Moment bounds for a ligand-centred triangle of ions of spin 1, 1/2 and 1/2, with a hole

The cluster has six orbitals and seven electrons, with model parameters in eV:
- ion A: orbitals d₁ and d₂ at ε = −4.4; U = 4, J = 0.8
- ions B and C: orbital d₁ at ε = −2; U = 4
- ligand L: orbitals x and y at ε = −8; U = 4, J = 0.8
Each atom has Σ εᵢnᵢ + U Σ nᵢ↑nᵢ↓, plus Kanamori's (U − 5J/2)nᵢnⱼ − 2J Sᵢ·Sⱼ + J(c†ᵢ↑c†ᵢ↓cⱼ↓cⱼ↑ + h.c.) for each pair of its orbitals. The hopping −t Σσ (c†ᵢσ cⱼσ + h.c.) has t = 0.6 for A(d₁)–L(x); t = −0.3 for B(d₁)–L(x) and C(d₁)–L(x); t = 0.52 for B(d₁)–L(y); t = −0.52 for C(d₁)–L(y).

E(S) is this finite model's lowest energy with total spin S, measured from −27.2 eV, the rounded minimum without hopping. Do high-degree operators on single atoms or bilinears between atoms give the better lower bound?

Bounds are rounded outwards (lower ones down, upper ones up). Gaps and percentages come from the printed numbers.

Writing n(s) for n electrons with spin s, the interacting atoms have these lowest energies at and near their fillings:
- A: 1(1/2) at −4.4; 2(0) at −5.6; 2(1) at −7.2; 3(1/2) at −5.2
- B and C: 0(0) at 0; 1(1/2) at −2; 2(0) at 0
- L: 1(1/2) at −8; 2(0) at −12.8; 2(1) at −14.4; 3(1/2) at −16; 4(0) at −16

Without hopping, a lowest state has 2(1) on A, 1(1/2) on B, 1(1/2) on C and 3(1/2) on L, at −7.2 − 2 − 2 − 16. With it, numerical eigenvectors give E(1/2) ≤ −0.7108, E(3/2) ≤ −0.6532 and E(5/2) ≤ −0.1444. For certified lower bounds we minimize ⟨H⟩ over symmetric moments that make ⟨X†Y⟩ positive semidefinite for X and Y in one list for the whole cluster, in a state annihilated by Σnᵢ − 7, by the total Sᶻ − S and S⁺, and by operators that lead to an impossible sector. The list always has 1, c, c† and the bilinears within each atom.

One route adds the bilinears between atoms, which gives the D, Q and G conditions. The other makes each interacting atom's density matrix positive, and adds the spin-½ parts of its cubic operators c†cc and quintic ones c†c†ccc, with adjoints, in which just one orbital, a hopping one, appears an odd number of times. For example, with A's orbitals numbered in order, the commutator of c₁↑ with that atom's energy is −4.4c₁↑ + 4n₁↓c₁↑ + 1.6n₂↑c₁↑ + 2.4n₂↓c₁↑ − 0.8S⁻₂c₁↓ + 0.8c†₁↓c₂↓c₂↑. Spin dressing adds Sᶻc↑ + S⁻c↓, with an ion's spin and another atom's hopping electron.

constraints | moments for each S | seconds | E(1/2) ≥ | E(3/2) ≥ | E(5/2) ≥ | gap/|E(1/2)|
atomic density matrices | 176, 176, 176 | 0.4 | −2.438 | −1.992 | −0.1445 | 243%
those + cubic | 386, 386, 386 | 0.7 | −1.044 | −0.865 | −0.1445 | 47%
those + cubic + quintic | 706, 706, 706 | 2.3 | −0.948 | −0.837 | −0.1445 | 33%
DQG | 578, 578, 578 | 1.3 | −0.7759 | −0.6540 | −0.1445 | 9.2%
DQG + atomic density matrices | 590, 590, 590 | 3.3 | −0.7757 | −0.6540 | −0.1445 | 9.1%
both routes | 1024, 1024, 1024 | 9.7 | −0.7724 | −0.6540 | −0.1445 | 8.7%
both + spin dressing | 1575, 1575, 1575 | 30 | −0.7397 | −0.6540 | −0.1445 | 4.1%

For the doublet, which hopping takes down to −0.711 eV, the atomic route leaves 3.6 times the gap that DQG does. The trial states put the quartet 57.6 meV above the doublet, and the table proves at least 56.8 meV. These are some uncertified optimal moments for S = 1/2, each rounded on its own, where a hop is Σσ (c†c + h.c.).

mean of | first row | with cubic | DQG | last row | trial state, symmetrized
electrons in A(d₁) | 1.000 | 1.017 | 1.015 | 1.013 | 1.011
electrons in A(d₂) | 1.000 | 1.000 | 1.000 | 1.000 | 1.000
electrons in B(d₁) | 1.000 | 0.982 | 0.972 | 0.964 | 0.960
electrons in C(d₁) | 1.000 | 0.982 | 0.972 | 0.964 | 0.960
electrons in L(x) | 1.532 | 1.547 | 1.647 | 1.677 | 1.695
electrons in L(y) | 1.468 | 1.472 | 1.394 | 1.383 | 1.374
spin squared on A | 1.967 | 1.915 | 1.929 | 1.931 | 1.945
spin squared on B | 0.750 | 0.683 | 0.686 | 0.684 | 0.687
spin squared on C | 0.750 | 0.683 | 0.686 | 0.684 | 0.687
hop A(d₁)–L(x) | 1.311 | 0.799 | 0.585 | 0.542 | 0.494
hop B(d₁)–L(x) | −0.630 | −0.515 | −0.361 | −0.358 | −0.358
hop B(d₁)–L(y) | 1.250 | 0.879 | 0.762 | 0.770 | 0.752
hop C(d₁)–L(x) | −0.630 | −0.515 | −0.361 | −0.358 | −0.358
spin product of A and B | −0.408 | −0.378 | −0.449 | −0.465 | −0.442

Scaling every hopping changes the comparison as follows, leaving out S = 5/2 (within 1 meV throughout).

S | factor | E(S) ≤ | with cubic | gap | DQG | gap
1/2 | 0.25 | −0.0493 | −0.0822 | 67% | −0.0565 | 15%
1/2 | 0.5 | −0.1925 | −0.310 | 61% | −0.2178 | 13%
1/2 | 2 | −2.3615 | −2.971 | 26% | −2.4610 | 4.2%
1/2 | 4 | −6.8900 | −7.501 | 8.9% | −6.9649 | 1.1%
3/2 | 0.25 | −0.045812 | −0.0618 | 35% | −0.045828 | 0.035%
3/2 | 0.5 | −0.17834 | −0.2456 | 38% | −0.17849 | 0.084%
3/2 | 2 | −2.1097 | −2.487 | 18% | −2.1114 | 0.081%
3/2 | 4 | −5.8208 | −6.239 | 7.2% | −5.8220 | 0.021%